Ground-state phase diagram of the hard-core lattice gas on the ABC-stacked kagome lattice

The infinite ABC-stacked kagome lattice has sites (3,0,0), (1,1,0), (0,1,1), repeated with periods (2,0,1), (0,2,−1) and (−2,2,1), with metric R² = x² + xy + y² + 4z². Each site has an occupation n = 0 or 1, and H = Σ V nᵢnⱼ − Σ μ nᵢ, counting each pair once, with couplings labelled by symmetry class. No two particles may form a pair of class 1 or 2.

class | R² | example | pairs per site
1 | 3 | (3,0,0) to (1,1,0) | 2
2 | 5 | (1,1,0) to (0,1,1) | 2
3 | 8 | (−2,1,0) to (0,1,1) | 2
3′ | 8 | (0,3,0) to (0,1,1) | 1

Bound the ground-state energy per site, E₀, for all real V₃, V₃′ and μ.

With spatial averages θ = ⟨n⟩ and P = ⟨nᵢnⱼ⟩, the energy per site is E = −μθ + 2V₃P₃ + V₃′P₃′. An inequality that holds in every state of a small cluster can be averaged over all the cluster's symmetry images. That makes it a linear constraint on these moments in any configuration, periodic or not. Below, a, b, c, … are the values on a cluster's sites, in order, and brackets give the classes of their pairs.

On the pair a (−2,1,0), b (0,1,1) [in class 3], L₁ = ⟨b(1−a)⟩ = θ − P₃ ≥ 0.
On (0,3,0), (0,1,1) [in class 3′], L₂ = ⟨a(1−b)⟩ = θ − P₃′ ≥ 0.
On the rectangle a (2,−1,0), b (1,1,0), c (1,−1,1), d (0,1,1) [ab, ac, bd, cd excluded; ad, bc in class 3], the integer N = a+b+c+d has ⟨N⟩ = 4θ and ⟨N²⟩ = 4θ + 4P₃, so (N−1)(N−2) ≥ 0 gives L₃ = 1 − 4θ + 2P₃ ≥ 0.
On the octahedron a (1,1,0), b (−1,2,0), c (0,3,0), d (0,1,1), e (1,2,1), f (−1,3,1) [ab, ac, ad, ae, bc, bd, bf, ce, cf, de, df, ef excluded; af, be, cd in 3′], N = a+b+c+d+e+f has ⟨N⟩ = 6θ and ⟨N²⟩ = 6θ + 6P₃′, so (N−1)(N−2) ≥ 0 gives L₄ = 1 − 6θ + 3P₃′ ≥ 0.

These, with the obvious P₃ ≥ 0 and P₃′ ≥ 0, enclose a polytope with 7 vertices. As E is linear, its least value at a vertex bounds E₀ from below.

vertex | k with Lₖ = 0 | θ | P₃ | P₃′ | E
I | 1, 2, 4 | 1/3 | 1/3 | 1/3 | (2V₃ + V₃′ − μ)/3
II | 1, 2 | 0 | 0 | 0 | 0
III | 2, 3, 4 | 1/3 | 1/6 | 1/3 | (V₃ + V₃′ − μ)/3
IV | 1, 4 | 1/6 | 1/6 | 0 | (2V₃ − μ)/6
V | 4 | 1/6 | 0 | 0 | −μ/6
VI | 2, 3 | 1/4 | 0 | 1/4 | (V₃′ − μ)/4
VII | 3, 4 | 1/4 | 0 | 1/6 | (2V₃′ − 3μ)/12

Periodic structures realize these:
I: particles only where x + y ≡ 0 mod 2 (3-site cell, space group C2/m).
II: the empty lattice.
III: particles only where x + 2z ≡ 1 mod 4 (6-site cell, space group C2/c).
IV: particles only where x + 2z ≡ 0 mod 4 (6-site cell, space group C2/m).
V: particles only at (1,1,0), with periods (2,2,0), (−2,4,0), (0,2,2) (6-site cell, space group C2/m).
VI: particles only at (1,−2,0), (1,1,0), (3,−2,1), (−1,3,1), (2,3,1), (2,1,2), with periods (4,0,2), (0,4,−2), (−4,4,2) (24-site cell, space group R-3c).
VII: particles only at (1,−2,0), (1,1,0), (−1,3,1), (1,0,2), (0,3,3), (0,1,4), with periods (0,4,−2), (−4,4,2), (6,0,0) (24-site cell, space group C2/c).

As all 7 are realized, the bound is always exact. A realized vertex is a ground state wherever no adjacent vertex (in brackets) is lower:
I: μ ≥ 2V₃ + V₃′ (II), V₃ ≤ 0 (III), μ ≥ 2V₃ + 2V₃′ (IV).
II: 2V₃ + V₃′ ≥ μ (I), 2V₃ ≥ μ (IV), μ ≤ 0 (V), V₃′ ≥ μ (VI).
III: V₃ ≥ 0 (I), μ ≥ 4V₃ + V₃′ (VI), μ ≥ 4V₃ + 2V₃′ (VII).
IV: 2V₃ + 2V₃′ ≥ μ (I), μ ≥ 2V₃ (II), V₃ ≤ 0 (V).
V: μ ≥ 0 (II), V₃ ≥ 0 (IV), 2V₃′ ≥ μ (VII).
VI: μ ≥ V₃′ (II), 4V₃ + V₃′ ≥ μ (III), V₃′ ≤ 0 (VII).
VII: 4V₃ + 2V₃′ ≥ μ (III), μ ≥ 2V₃′ (V), V₃′ ≥ 0 (VI).

The last table starts from the box in which each moment has its own range, and admits the Lₖ by cluster size. It counts the region's vertices and those that a structure realizes. The searches whose results were kept took 0.04 s, with candidate clusters and inequalities already listed.

inequalities | vertices | realized | relative volume
none | 8 | 1 | 225
up to 2 sites | 5 | 1 | 75.1
up to 4 sites | 5 | 2 | 3.52
up to 6 sites | 7 | 7 | 1.00